Consistent marginals for a spin-½ chain of period two with XXX, YZY, YY and X terms

Each cell n ∈ ℤ has two spins ½, with Pauli matrices (Xₙ, Yₙ, Zₙ) and (X′ₙ, Y′ₙ, Z′ₙ), and

H = Σₙ [−X′ₙXₙ₊₁X′ₙ₊₁ + YₙZ′ₙYₙ₊₁ − Y′ₙYₙ₊₁ + 1.5 Xₙ].

Bound the ground-state energy per cell, e, by requiring a cluster's density matrix to look translation invariant.

Gaps and percentages come from the printed, rounded numbers, unless stated otherwise.

On the consecutive sites 1, 1′, 2, 2′, 3 (written 1…3), sharing each term equally among its copies gives

K = −X′₁X₂X′₂ + (1/2) (Y₁Z′₁Y₂ + Y₂Z′₂Y₃ + X₁ + X₂ + X₃) − (1/2) (Y′₁Y₂ + Y′₂Y₃),

whose translates add up to H. The lowest of the 32 levels of K is −3.0429. So e ≥ −3.043 (bounds are verified and rounded outwards). Averaged over translations, the true state has the same reduced density matrix (marginal) on sites 1, 1′, 2 and on 2, 2′, 3, and minimizing ⟨K⟩ under that condition raises the bound to −2.901. To see what matters, each row below requires one more operator to have the same mean on all its copies in the cluster. Each was picked for its gain and simplicity, from up to 13 tried at that step. Any last rows that gained almost nothing are left out.

operator | copies' means in the previous optimal density matrix | e ≥ | part of the full gain so far | lost if only this row is dropped (from unrounded values)
Xₙ | −0.92, −0.54, −0.75 | −2.919 | 87% | 45%
Y′ₙYₙ₊₁ | 0.44, 0.31 | −2.912 | 92% | 6%
YₙZ′ₙYₙ₊₁ | −0.469, −0.426 | −2.910 | 94% | 1%
Z′ₙ | 0.08, 0.00 | −2.909 | 94% | 0.6%

The multipliers of these conditions add terms that cancel between translates. Rounded, they give the certificate

K′ = −X′₁X₂X′₂ + 0.4 Y₁Z′₁Y₂ + 0.6 Y₂Z′₂Y₃ − 0.3 Y′₁Y₂ − 0.7 Y′₂Y₃ + X₂ + 0.5 X₃.

The multiplier of Z′ₙ rounds to zero. The lowest of the 32 levels of K′ is −2.9114. So e ≥ −2.912. The last row's −2.909 uses the multipliers before rounding, and the full −2.901 uses all the conditions, in separate certificates.

Matrix-product states of bond dimension χ give e ≤ −2.864 (χ = 2 to 32). The best product state found has −2.500, so the correlation energy is about 0.364. The table's three lower bounds impose no condition, equal means for the terms of H, and equal marginals. The gap from the third to −2.864 is given relative to the correlation energy.

best cluster tried of each length | states | no condition | terms of H | marginals | gap | time
1′…3 | 16 | −3.073 | −2.976 | −2.976 | 31% | 0.02 s
1…3 | 32 | −3.043 | −2.910 | −2.901 | 10% | 0.03 s
1…3′ | 64 | −3.073 | −2.910 | −2.900 | 9.9% | 0.06 s
1…4 | 128 | −2.983 | −2.885 | −2.879 | 4.1% | 0.3 s
1…4′ | 256 | −3.007 | −2.885 | −2.879 | 4.1% | 3 s

Hence −2.879 ≤ e ≤ −2.864. The lower bound comes from the marginals on sites 1…4′, by a separate certificate that is not printed. On sites 1…4′, operators outside H close 29% of the gap left at −2.885.

uncertified mean | optimum on 5 spins | on 8 | trial state
X′ₙXₙ₊₁X′ₙ₊₁ | 0.933 | 0.929 | 0.924
YₙZ′ₙYₙ₊₁ | −0.437 | −0.400 | −0.354
Y′ₙYₙ₊₁ | 0.356 | 0.362 | 0.368
Xₙ | −0.783 | −0.792 | −0.812
Z′ₙ | 0.019 | 0.020 | 0.026

The optimum has entropy 0.99 bits on sites 1…3 but 1.49 on 1, 1′, 2, a drop that no translation-invariant state can have. On 1…4′ the drop is 1.5 bits.

With coefficient g on O = Xₙ, equal marginals within sites 1…4 and freshly optimized trial states with χ ≤ 16 give:

g | e ≥ | e ≤ | product state | gap | ⟨O⟩ at the optimum | in the trial state
0.375 | −2.2720 | −2.2708 | −1.4473 | 0.15% | −0.198 | −0.187
0.75 | −2.392 | −2.378 | −1.750 | 2.2% | −0.446 | −0.394
1.5 | −2.879 | −2.864 | −2.500 | 4.1% | −0.792 | −0.812
2.25 | −3.5196 | −3.5142 | −3.2500 | 2.0% | −0.898 | −0.904
3 | −4.2106 | −4.2081 | −4.0000 | 1.2% | −0.939 | −0.941